The mean repulsion in the lowest ⁴P° level of Ar¹⁵⁺, from bounds on energies

Ar¹⁵⁺ has three electrons around a clamped point nucleus of charge Z = 18. In the continuum, H = Σᵢ(pᵢ²/2 − 18/rᵢ) + Σᵢ<ⱼ 1/rᵢⱼ hartree. The sector ⁴P° has spin 3/2, L = 1 and odd parity, with multiplets at E₁ ≤ E₂ ≤ …. Enclose the mean of A = Σᵢ<ⱼ 1/rᵢⱼ in the exact state at E₁.

Bounds are rounded outwards (lower ones down, upper ones up), with the last percentage rounded down. Widths and that percentage come from the printed numbers.

Let E(s) be the lowest ⁴P° level of H + sA. Using the exact state as a trial function for it gives E(s) ≤ E₁ + s⟨A⟩. So an upper bound on E₁ and a lower bound on E(s) confine ⟨A⟩, from below if s > 0 and from above if s < 0. With 300 Gaussians exp(−Σ aᵢⱼ rᵢ·rⱼ) times one component of a vector u, with u linear in the rᵢ, projected on ⁴P°, E₁ ≤ −233.407273. That state has ⟨A⟩ = 9.3469, which isn't a bound. A separate calculation gives E₁ ≥ −233.408 and E₂ ≥ −213.900.

The free step is s = −1, where the sector begins with 1s2s2p at −243. It gives ⟨A⟩ ≤ 9.593. For comparison, unscreened orbitals (1s2s2p) have, in Slater integrals, F⁰(1s,2s) − G⁰(1s,2s) + F⁰(1s,2p) − G¹(1s,2p)/3 + F⁰(2s,2p) − G¹(2s,2p)/3 = (17/81 − 16/729 + 59/243 − 112/6561 + 83/512 − 15/512)Z ≈ 0.5465Z = 9.837.

Smaller steps need Temple's inequality, and so a lower bound ρ on the second level of H + sA. For s > 0, A ≥ 0 lets ρ stay at −213.900. For s < 0, H + sA = (1 − |s|)H + |s|(H − A), so ρ = −213.900(1 − |s|) − 243|s| will do. We reoptimize the Gaussians for each s, and use the form of the inequality that weights the residual by inverse kinetic energy, in ball arithmetic. The sixth column is the width of E(s)'s enclosure divided by the size of s.
s | ρ | E(s) ≤ | E(s) ≥ | ⟨A⟩ | width per step | seconds
−0.3 | −222.630 | −236.233601 | −236.233974 | ≤ 9.4224 | 0.0012 | 16
−0.1 | −216.810 | −234.344441 | −234.344712 | ≤ 9.3744 | 0.0027 | 15
−0.03 | −214.773 | −233.687903 | −233.688187 | ≤ 9.3638 | 0.0095 | 16
−0.01 | −214.191 | −233.500769 | −233.501002 | ≤ 9.3729 | 0.023 | 16
0.01 | −213.900 | −233.313831 | −233.314065 | ≥ 9.3208 | 0.023 | 17
0.03 | −213.900 | −233.127090 | −233.127369 | ≥ 9.3301 | 0.0093 | 16
0.1 | −213.900 | −232.475067 | −232.475348 | ≥ 9.3192 | 0.0028 | 15
0.3 | −213.900 | −230.625593 | −230.625892 | ≥ 9.2712 | 0.0010 | 15

The best steps are 0.03 and −0.03, so 9.3301 ≤ ⟨A⟩ ≤ 9.3638, a width of 0.36% of 9.3469. At s = 0 the same inequality gives E₁ ≥ −233.407553, a width of only 2.8×10⁻⁴. The upper bounds at s = 0 and ±0.3 bend as −0.25s², so a step costs about 0.25|s| + 2.8×10⁻⁴/|s|. That is least at |s| = 0.033, where the two sides add up to 0.033, against the actual 0.034.

With −233.407553 ≤ E₁ ≤ −233.407273, the virial theorem 2E₁ = ⟨A⟩ − 18⟨Σ1/rᵢ⟩ puts ⟨Σ1/rᵢ⟩ in [26.4524, 26.4544], against 27.00 without repulsion. By Jensen's inequality the mean distance between two electrons is at least 3/9.3638 ≥ 0.320, and the trial state's is 0.402. The unscreened 9.837 is at least 5.0% too high.